Closed-form bounds for a C₂₄H₁₆ hydrocarbon with five hexagons in the Hubbard model

The molecule is C₂₄H₁₆, with the SMILES C=C1C(=CC2=CC=CC=C2)C=C2C=CC3=C4C(=CC=C3)C=CC1=C24. Its 24 carbons, numbered in that order, have one π orbital each, and the 28 bonds are 1–2–…–10, 11–12–…–20, 21–22–23–24, 2–23, 3–11, 5–10, 12–24, 15–20, 16–24 and 17–21. The Hamiltonian is H = −t Σ hᵢⱼ + U Σ nᵢ↑nᵢ↓, where hᵢⱼ = Σσ (c†ᵢσ cⱼσ + h.c.) hops along a bond. Here t = 1 and U = 12, so energies are in units of t.

We bracket E₀, the lowest energy of this finite lattice model with 24 π electrons, from the bond graph and its spectrum. Working figures are rounded, while bounds come from interval arithmetic.

Bounds are rounded outwards (lower ones down, upper ones up), and working figures to the nearest. Gaps and percentages come from the printed bounds, and a percentage after “at least” is rounded down.

The graph is bipartite, with the 12 atoms 1, 3, 5, 7, 9, 12, 14, 16, 18, 20, 21 and 23 on one sublattice and 12 on the other, so by Lieb's theorem the ground state has spin 0. Its adjacency matrix A has no zero eigenvalues, and the eigenvalues are ±x, where y = x² solves y¹² − 28y¹¹ + 337y¹⁰ − … + 36 = 0. So x = 2.56597, 2.21599, 2.03398, 1.81820, 1.58448, 1.33707, 1.19722, 1 (twice), 0.93065, 0.65617 and 0.18422. Dropping the repulsion gives E₀ ≥ −2Σx ≥ −33.048.

At half filling the repulsion equals 6Σ(nᵢ − 1)². Shared equally among each atom's bonds, it leaves 28 dimers, whose lowest states are singlets at w/2 − √(w²/4 + 4), with w the mean of 12/degree over the two ends.

degrees | bonds | w | energy ≥
1 and 3 | 1 | 8 | −0.4722
2 and 2 | 8 | 6 | −0.6056
2 and 3 | 12 | 5 | −0.7016
3 and 3 | 7 | 4 | −0.8285

These add up to −19.5357. Give each atom all of its repulsion and half of each hop. Its d neighbours act as one orbital with hopping √d/2, so that star's lowest energy is 3 − √(9 + d). With one of degree 1, 14 of degree 2 and nine of degree 3, E₀ ≥ −0.1623 − 14×0.3167 − 9×0.4642 = −8.7739.

Langer and Mattis's bound splits H − 72 by spin, into two copies of Tσ + 3Σsᵢ(nᵢσ − ½), where Tσ is one spin's hopping and sᵢ = 2nᵢ,−σ − 1 = ±1 is conserved. With s the diagonal matrix of those signs, each is at least −½tr√(A² + 9 − 3(As + sA)). Changing sign on one sublattice reverses only the last term, so by concavity it can be dropped:
E₀ ≥ 72 − tr√(A² + 9) ≈ 72 − 2(3.9477 + 3.7297 + 3.6245 + 3.5080 + 3.3927 + 3.2845 + 3.2301 + 2×3.1623 + 3.1410 + 3.0709 + 3.0057) = −8.5188, and the certified bound is E₀ ≥ −8.519.

For upper bounds, let the two spins fill the negative levels of −A with opposite staggered potentials ±Δ. At Δ = 5.8, with ω = √(x² + Δ²), each eigenvalue ±x contributes −x²/ω to the hopping energy and Δ/ω to the total staggered moment.

x | eigenvalues | ω | x²/ω | Δ/ω
2.56597 | 2 | 6.3423 | 1.0381 | 0.9145
2.21599 | 2 | 6.2089 | 0.7909 | 0.9341
2.03398 | 2 | 6.1463 | 0.6731 | 0.9437
1.81820 | 2 | 6.0783 | 0.5439 | 0.9542
1.58448 | 2 | 6.0125 | 0.4176 | 0.9647
1.33707 | 2 | 5.9521 | 0.3004 | 0.9744
1.19722 | 2 | 5.9223 | 0.2420 | 0.9793
1.00000 | 4 | 5.8856 | 0.1699 | 0.9855
0.93065 | 2 | 5.8742 | 0.1474 | 0.9874
0.65617 | 2 | 5.8370 | 0.0738 | 0.9937
0.18422 | 2 | 5.8029 | 0.0058 | 0.9995

The hopping energy is −9.1456, and the moment per atom is m = 0.96804. Each atom's double occupancy is (1 − mᵢ²)/4, and uneven moments only lower the total, so this spin-density wave's repulsion is at most 72(1 − m²) ≈ 4.5287, and E₀ ≤ −4.616. A self-consistent unrestricted determinant reaches −4.619, with |n↑ − n↓| = 0.99 (1), 0.97 (4, 6, 7, 8, 9, 10, 11, 13, 14, 18, 19, 20, 21, 22) and 0.96 (2, 3, 5, 12, 15, 16, 17, 23, 24) on the atoms in brackets.

A product of singlets puts the six-electron ground state on the hexagons {2, 3, 11, 12, 23, 24}, {5, 6, 7, 8, 9, 10} and {15, 16, 17, 18, 19, 20} (at most −1.3998 each) and the two-electron one on 13–14 and 21–22 (6 − √40 = −0.3246 each), and leaves one electron on each of atoms 1 and 4. The other eight bonds average to zero, so E₀ ≤ −4.848.

With the product of singlets, −8.519 ≤ E₀ ≤ −4.848, a gap of 76% of that state's binding energy from separate atoms. A matrix-product state of bond dimension 200 reaches −6.012, so at least 31% of that gap is on the upper side. Redoing the closed-form constructions at other U, with Δ retuned (to 0, the free determinant, for U ≤ 1), gives:

U | E₀ ≥ | ≤ spin-density wave | ≤ product of singlets | gap to the best of these
0.5 | −30.261 | −30.047 | −25.356 | 0.71%
1 | −27.837 | −27.047 | −22.926 | 2.9%
2 | −23.806 | −21.087 | −18.700 | 13%
4 | −18.075 | −12.825 | −12.662 | 41%
8 | −11.748 | −6.833 | −7.088 | 66%
16 | −6.625 | −3.478 | −3.673 | 80%